Sturmian bounds for Li₂He₂H₄¹³⁺ as a piece of the square lattice

Nuclei 1–8, of charges 1, 1, 2, 3, 2, 3, 1, 1, are fixed in the xy plane at (0,0), (0,1), (1,1), (1,2), (2,1), (2,2), (3,0) and (3,1), in units of 0.5. An electron in ℝ³, at distances r₁, …, r₈ from them, has H = −½Δ − 1/r₁ − 1/r₂ − 2/r₃ − 3/r₄ − 2/r₅ − 3/r₆ − 1/r₇ − 1/r₈ in atomic units. We enclose its ground energy E.

Bounds are rounded outwards (lower ones down, upper ones up), and the ratios Mv/v up for E's lower bound and down for its upper one. Gaps and percentages of −E come from the printed bounds.

The point group C₂v makes the sites within {1,7}, {2,8}, {3,5} and {4,6} equivalent. The table gives the distances Rᵢⱼ, the potential of the other charges Zⱼ, and ⟨H⟩ (rounded up) in each nucleus's own 1s orbital. Distances, overlaps and matrices are shown rounded, but used unrounded.
site | to 1 | to 2 | to 3 | to 4 | to 5 | to 6 | to 7 | to 8 | Σ Zⱼ/Rᵢⱼ | 1s energy
1 | 0 | 0.5 | 0.707 | 1.12 | 1.12 | 1.41 | 1.5 | 1.58 | 12.7 | −9.47
2 | 0.5 | 0 | 0.5 | 0.707 | 1 | 1.12 | 1.58 | 1.5 | 16.2 | −10.3
3 | 0.707 | 0.5 | 0 | 0.5 | 0.5 | 0.707 | 1.12 | 1 | 19.6 | −17.4
4 | 1.12 | 0.707 | 0.5 | 0 | 0.707 | 0.5 | 1.41 | 1.12 | 16.7 | −19.7
Site 4 gives E ≤ −19.7, and merging all 14 units of charge gives E ≥ −98.

In the inner product of −½Δ + k²/2, k/rᵢ = Σₙ Pᵢₙ/n, where Pᵢₙ projects on the n² Sturmians of shell n about site i (hydrogen orbitals, all with exponent k). So H ≥ −k²/2 exactly when K = Σ ZᵢPᵢₙ/n is at most k (Birman–Schwinger). Past shell N, replacing 1/n by 1/(N+1) raises K and gives a lower bound on E, while replacing it by 0 gives an upper bound. As Σₙ Pᵢₙ = 1, either leaves a finite matrix.

For N = 1, K ≤ 7 + ½Σ ZᵢPᵢ₁, and that sum's nonzero eigenvalues are those of Mᵢⱼ = S(Rᵢⱼ)Zⱼ, with the overlap S(R) = (1+kR)e^(−kR). For a positive v, the top one lies between the least and greatest (Mv)ᵢ/vᵢ (Collatz–Wielandt). At k = 8.7, S(0.5) = 0.069, S(0.707) = 0.015, S(1) = 0.0016, S(1.12) = 0.00064 and the rest are under 0.0005. Here are M, with its columns summed over equivalent sites, and a v:
M | 1,7 | 2,8 | 3,5 | 4,6 | v | Mv/v
1 | 1.000 | 0.069 | 0.032 | 0.002 | 1 | 1.103
2 | 0.069 | 1.000 | 0.141 | 0.048 | 1 | 1.259
3 | 0.016 | 0.071 | 2.138 | 0.253 | 1 | 2.478
4 | 0.001 | 0.016 | 0.169 | 3.207 | 1 | 3.393
So K ≤ 7 + 3.393/2 ≤ 8.7, and E ≥ −37.845.
For the upper bound, K ≥ Σ ZᵢPᵢ₁. At k = 4.7, S(0.5) = 0.319, S(0.707) = 0.156, S(1) = 0.052, S(1.12) = 0.033, S(1.41) = 0.0099, S(1.5) = 0.0070 and S(1.58) = 0.0050. Here are M, with its columns summed over equivalent sites, and a v:
M | 1,7 | 2,8 | 3,5 | 4,6 | v | Mv/v
1 | 1.007 | 0.324 | 0.377 | 0.128 | 1 | 6.401
2 | 0.324 | 1.007 | 0.743 | 0.565 | 3 | 5.168
3 | 0.188 | 0.371 | 2.639 | 1.426 | 8 | 4.762
4 | 0.043 | 0.188 | 0.951 | 3.958 | 11 | 4.705
So K reaches 4.705 ≥ 4.7, and E ≤ −11.045.

More shells, with k tuned, give these bounds in interval arithmetic. Only functions invariant under C₂v are needed, as the ground state is positive.
N | functions | tail 14/(N+1) | lower | upper | gap/(−E) | time
1 | 4 | 7 | −37.3 | −11.1 | 113% | 40 ms
2 | 16 | 14/3 | −26.4 | −16.9 | 41% | 30 ms
3 | 40 | 7/2 | −24.2 | −20.2 | 17% | 40 ms
4 | 80 | 14/5 | −23.6 | −21.7 | 8.2% | 40 ms
6 | 224 | 2 | −23.24 | −22.88 | 1.6% | 90 ms
8 | 480 | 14/9 | −23.18 | −23.05 | 0.56% | 0.3 s
12 | 1456 | 14/13 | −23.151 | −23.111 | 0.17% | 4.8 s
13 | 1820 | 1 | −23.148 | −23.116 | 0.14% | 7.4 s
From N = 8 to 13 the gap falls like N^−2.9. The upper bound passes site 4's −19.7 by N = 3. An uncertified Ritz calculation in 416 Gaussians gives −23.136.

A cut only misprices the weight beyond it. Here, uncertified, are the N = 13 trial state's weights ⟨Pᵢₙ⟩ in percent, the Gaussians' ⟨1/rᵢ⟩ = −∂E/∂Zᵢ, and the same derivative of the N = 2 lower bound.
site | n=1 | 2 | 3 | 4 | 5 | 6 | 7 | n>7 | ⟨1/rᵢ⟩ | at N=2
1 | 0.1 | 1.6 | 8.7 | 23.2 | 30.6 | 19.6 | 7.0 | 9.2 | 0.919 | 1.88
2 | 1.5 | 9.9 | 27.6 | 32.8 | 17.1 | 5.2 | 2.1 | 3.8 | 1.26 | 1.94
3 | 20.8 | 37.9 | 29.7 | 7.4 | 1.7 | 0.8 | 0.4 | 1.3 | 2.29 | 2.53
4 | 34.8 | 37.9 | 21.1 | 4.0 | 0.9 | 0.4 | 0.2 | 0.7 | 2.74 | 3.83
So ⟨−½Δ⟩ ≈ −23.14 + 2×0.919 + 2×1.26 + 4×2.29 + 6×2.74 ≈ 6.8. Cutting only some sites from 8 shells to 2 drops the lower bound from −23.18 to −24.40 for {1,7} (5.3% of −E), −23.87 for {2,8} (3.0%), −23.50 for {3,5} (1.4%) and −23.43 for {4,6} (1.1%).

Taking one nucleus away, with the others fixed, releases its repulsion less the rise in E:
removed | N | new E | repulsion lost | net energy released
1 | 8 | [−22.261, −22.161] | [12.721, 12.722] | [11.73, 11.87]
2 | 8 | [−21.95, −21.82] | [16.225, 16.226] | [14.89, 15.06]
3 | 8 | [−19.13, −18.98] | [39.102, 39.103] | [34.93, 35.12]
4 | 8 | [−16.701, −16.618] | [50.215, 50.216] | [43.68, 43.81]
Losing nucleus 4 provably releases most among these.